Free energy of the six-state clock antiferromagnet on the square lattice

The infinite square lattice has a site at each integer (x,y). Bonds join sites that differ by (1,0) or (0,1). Each site has an angle θ of 0 to 5 times 60°, and cᵢⱼ = 2cos(θᵢ − θⱼ). The Boltzmann weight has a factor (2/3)^cᵢⱼ for each bond. Z sums these weights on a box of N sites with free boundaries. Bound p = lim (ln Z)/N, which is −βf per site.

Bounds are rounded outwards (lower ones down, upper ones up). Gaps and percentages come from the printed numbers, unless stated otherwise.

Label sublattices by x + y mod 2, and give the states 0, 1, 2, 3, 4, 5 independent probabilities (17/98, 3/196, 1/196, 3/196, 17/98, 121/196) on sublattice 0; (3/196, 17/98, 121/196, 17/98, 3/196, 1/196) on sublattice 1. By Gibbs–Bogoliubov, p is at least any state's entropy plus its mean log weight, here 1.0604 − 2.3741 ln(2/3), so p ≥ 2.0230.

Order the sites by y, then x, and write the weight as a product of one factor W per site, which depends on that site and on a few earlier ones, its shield. Summing over the last site turns its W into a number R(shield), and so on backwards, so each site multiplies Z by between min R and max R. Moving a positive factor from some sites in one W to their translates in another leaves p unchanged, and can make R more even. Site 0 is the origin, and its shield is the first k of 1, 2, … = (−1,0), (0,−1), (1,−1), (2,−1), (3,−1), (−2,0). Shield states are listed up to rotations and reflections of all the spins together.

With nothing moved, only the sites that interact with site 0 matter.
W = (2/3)^(c₀₁ + c₀₂), so R(00) = 0.198 + 2×0.444 + 2×2.250 + 5.063 ≈ 10.65, R(01) = 2×0.2963 + 2 + 2×3.3750 ≈ 9.343, R(02) = 2×0.667 + 0.444 + 2×1.500 + 2.250 = 7.028, R(03) = 6 = 6.000.
Hence, rounding outwards, 6.000 ≤ e^p ≤ 10.65, and 1.791 ≤ p ≤ 2.366.

At k = 3, move factors from 1,2 to 0,3 and 2,3 to 1,0.
W = (2/3)^(c₀₁ + c₀₂) · (7/6)^(c₀₃ − c₁₂) · (22/23)^(c₀₁ − c₂₃). The 20 sums run from R(000) = 0.1975 + 2×0.3983 + 2×1.6190 + 3.2644 ≈ 7.497 to R(023) = 0.547 + 0.444 + 0.992 + 2.722 + 3.347 + 1.500 = 9.552.
Hence, rounding outwards, 7.496 ≤ e^p ≤ 9.552, and 2.014 ≤ p ≤ 2.257.

At k = 4, move factors from 1,2 to 0,3; 1,3 to 0,4 and 2,3 to 1,0.
W = (2/3)^(c₀₁ + c₀₂) · (15/13)^(c₀₃ − c₁₂) · (20/21)^(c₀₄ − c₁₃) · (21/22)^(c₀₁ − c₂₃). The 112 sums run from R(0033) = 0.09252 + 2×0.23965 + 2×1.60792 + 4.16493 ≈ 7.953 to R(0010) = 0.156 + 0.444 + 2.360 + 4.386 + 1.536 + 0.289 = 9.171.
Hence, rounding outwards, 7.952 ≤ e^p ≤ 9.172, and 2.073 ≤ p ≤ 2.217.

Next, arbitrary moved factors are optimized for each side separately, the lower one by a local search. The upper bound is then the Markov entropy decomposition, which replaces the entropy per site by that of a site given its shield. Gaps are relative to Δ = p − 1.7918, the gain over uniformly random states, which is 0.366 at the midpoint of the best bounds.
k | shield states | p ≥ | p ≤ | gap/Δ | time
2 | 4 | 1.791 | 2.366 | 157% | 0.07 s
3 | 20 | 2.024 | 2.245 | 60% | 0.1 s
4 | 112 | 2.099 | 2.203 | 28% | 0.2 s
5 | 656 | 2.115 | 2.198 | 23% | 0.3 s
6 | 3,904 | 2.132 | 2.183 | 14% | 5 s

Adding (1,−1) at k = 3 divides the gap by 2.6, while adding (3,−1) at k = 5 removes 20% of it. The table's lower bounds first beat the product state's at k = 3. The Bethe approximation, 2.1249, lies 1.9% of Δ below the best lower bound. At k = 4, the upper bound is 2.366 with nothing moved, no better with one-site factors, 2.204 with pairs and 2.203 with triples, as with all factors. Leaving one site that doesn't interact with site 0 out of the k = 4 shield raises the unrounded upper bound by these shares of Δ: (1,−1) 45%, (2,−1) 11%.

The local distribution that attains the k = 6 upper bound has, uncertified, ⟨cᵢⱼ⟩ = −1.092, against −1.187 in the product state. With the weight (2/3)^(cᵢⱼ) changed to w^(cᵢⱼ), w = 5/9 gives p ≤ 2.666 and w = 4/5 gives p ≤ 1.897. As p is convex in ln w, with slope 2⟨cᵢⱼ⟩, chords to p ≥ 2.132 prove −1.47 ≤ ⟨cᵢⱼ⟩ ≤ −0.64, averaged over bonds. For the entropy s = p − 2⟨cᵢⱼ⟩ ln(2/3) that means 0.93 ≤ s ≤ 1.67, out of ln 6 = 1.792.